Is there a complete gap above band 1 of a rectangular lattice with plane group p2mm?

An atom in the infinite continuum has H = −∇² + V with

V = 2 cos x − cos 2x cos y.

The coordinates are the phases bᵢ·r of the cell's reciprocal basis, so ∇² = ∂x² + 1.5∂y², with energies in units of ħ²b₁²/2m. Reciprocal vectors G = (h, j) have integer entries, and |G|² = h² + 1.5j². Bound Δ = min E₂(k) − max E₁(k), over the whole Brillouin zone of the primitive cell.

Bounds are rounded outwards (lower ones down, upper ones up), and squared distances are rounded up. Percentages and bounds on Δ come from the printed numbers, unless marked “before rounding” or “by slope”.

Term by term, V ≥ v = −(2×1 + 1×1) = −3. Treated as separate oscillators (uncertified), the wells give Δ ≈ 0.75.

well at (in units of π) | per primitive cell | V | curvatures κ | quanta √(2κ) | lowest level
(1, 0) | 1 | −3.00 | 1.50, 6.00 | 1.73, 3.46 | −0.41
(2/3, 1) | 2 | −1.50 | 0.750, 3.00 | 1.22, 2.45 | 0.34
(0, 0) | 1 | 1.00 | 1.50, 2.00 | 1.73, 2.00 | 2.87

Symmetry and time reversal leave 1/4 of the zone, a quadrilateral with corners Γ = (0, 0), X = (1/2, 0), Y = (0, 1/2) and S = (1/2, 1/2), where |k|² ≤ 5/8. Plane waves up to a cutoff give upper bounds. On the rest H(k) ≥ d(G) = (|G| − |k|max)² − 3. If every d exceeds 0.5, subtracting Σ V|G⟩⟨G|V/(d − 0.5) over them (Schur) gives a lower matrix, whose levels below 0.5 are lower bounds at every k. Where a coarse search puts the edges, the two matrices give:

G² up to | waves | least d | E₁ at S | E₂ at Y
4 | 11 | (√5.5 − 0.791)² − 3 ≈ −0.6 | ≤ −0.765, no lower bound | ≤ −0.552, no lower bound
9 | 23 | (√10 − 0.791)² − 3 ≈ 2.6 | [−0.951, −0.875] | [−0.610, −0.571]
17.5 | 51 | (√22 − 0.791)² − 3 ≈ 12.2 | [−0.89822, −0.89781] | [−0.581638, −0.581587]
38.5 | 103 | (√40 − 0.791)² − 3 ≈ 27.6 | [−0.898097, −0.898096] | [−0.581617, −0.581616]

With 103 waves, the symmetry points and corners show that Δ ≤ −0.581 + 0.899 = 0.318:

k | levels for V = 0 | E₁ | E₂
Γ | 0, 1 (×2) | [−1.139, −1.138] | [0.362, 0.363]
X | 1/4 (×2) | [−1.134, −1.133] | [0.373, 0.374]
Y | 3/8 (×2) | [−0.902, −0.901] | [−0.582, −0.581]
S | 5/8 (×4) | [−0.899, −0.898] | [−0.574, −0.573]

In between, use that H(k) − |k|² is affine in k. Cut the domain into six cells and freeze the lowest state of each centre. Its energy is at least E₁ and convex in k, so the corners prove E₁ ≤ −0.800:

corners | top Ritz value there
Γ, (0, 1/4), (1/4, 1/4) | −1.126, −1.047, −1.024
Γ, X, (1/4, 1/4) | −1.076, −1.069, −1.047
(0, 1/4), Y, (1/4, 1/4) | −1.043, −0.820, −1.020
(1/4, 1/4), Y, S | −1.001, −0.806, −0.800
(1/4, 1/4), X, (1/2, 1/4) | −1.023, −1.121, −1.042
(1/4, 1/4), (1/2, 1/4), S | −1.019, −1.038, −0.816

For E₂, cut the domain afresh, and in each cell add to the lower matrix a large multiple of the projector on the centre's lowest state. That has rank one, so the least eigenvalue μ is still at most E₂. For any point c, μ − |k − c|² is concave in k, so its least value at the corners bounds the whole cell. With rounded entries this gives E₂ ≥ −0.672:

corners | μ there | c | squared distance to c | least difference
Γ, (0, 1/4), (1/4, 1/4) | 0.361, −0.246, −0.242 | (0.12, 0.25) | 0.109, 0.015, 0.017 | −0.261
Γ, X, (1/4, 1/4) | 0.361, 0.373, −0.245 | (1/4, 1/4) | 0.157, 0.157, 0 | −0.245
(0, 1/4), Y, (1/4, 1/4) | −0.250, −0.655, −0.246 | Y | 0.094, 0, 0.157 | −0.655
(1/4, 1/4), Y, (1/4, 1/2) | −0.291, −0.616, −0.612 | (0.12, 0.5) | 0.111, 0.015, 0.017 | −0.631
(1/4, 1/4), (1/4, 1/2), S | −0.292, −0.612, −0.608 | (0.37, 0.5) | 0.109, 0.015, 0.017 | −0.627
(1/4, 1/4), X, S | −0.241, 0.369, −0.672 | S | 0.157, 0.375, 0 | −0.672

Conversely, E₁ ≥ −0.89809646 at S and E₂ ≤ −0.58161680 at Y, so Δ ≤ 0.31647966. The slack is the distance to that, as a share of its size. Now bisect the worst cell repeatedly, each half keeping its parent's bound if that is better. Here the corner values and distances aren't rounded. For comparison, the last column uses only that √(E + 3) has slope at most 1 in k, with at least as many cells.

cells | max E₁ ≤ | min E₂ ≥ | Δ ≥ | slack | time | Δ ≥, by slope
2 + 2 | −0.711 | −0.714 | −0.003 | 101% | 21 ms | −2.078
6 + 6 | −0.800 | −0.672 | 0.128 | 60% | 80 ms | −1.109
24 + 24 | −0.879 | −0.596 | 0.283 | 11% | 0.3 s | −0.278
100 + 100 | −0.89738 | −0.58174 | 0.31564 | 0.27% | 1.4 s | 0.108
400 + 400 | −0.89809616 | −0.58161682 | 0.31647934 | 0.00010% | 5.7 s | 0.239

So 0.31647934 ≤ Δ ≤ 0.31647966, and the gap is complete. Before rounding, the cutoff's uncertainty in the two levels behind the upper bound makes up nearly all of this interval. Discarding the cells whose bounds rule them out puts the maximum within 0.022 of S and the minimum within 0.0015 of Y, up to symmetry, so the gap is indirect. The oscillator estimate is about 2.4 times the gap.

The same proof at other depths gives:

V scaled by | max E₁ | min E₂ | Δ
0.25 | [0.329, 0.330] | [0.266, 0.267] | [−0.064, −0.062]
0.5 | [−0.037, −0.035] | [0.027, 0.029] | [0.062, 0.066]
0.75 | [−0.451, −0.449] | [−0.265, −0.263] | [0.184, 0.188]
1 | [−0.89809646, −0.89809616] | [−0.58161682, −0.58161680] | [0.31647934, 0.31647966]

The gap opens between 0.25 and 0.5 times this depth.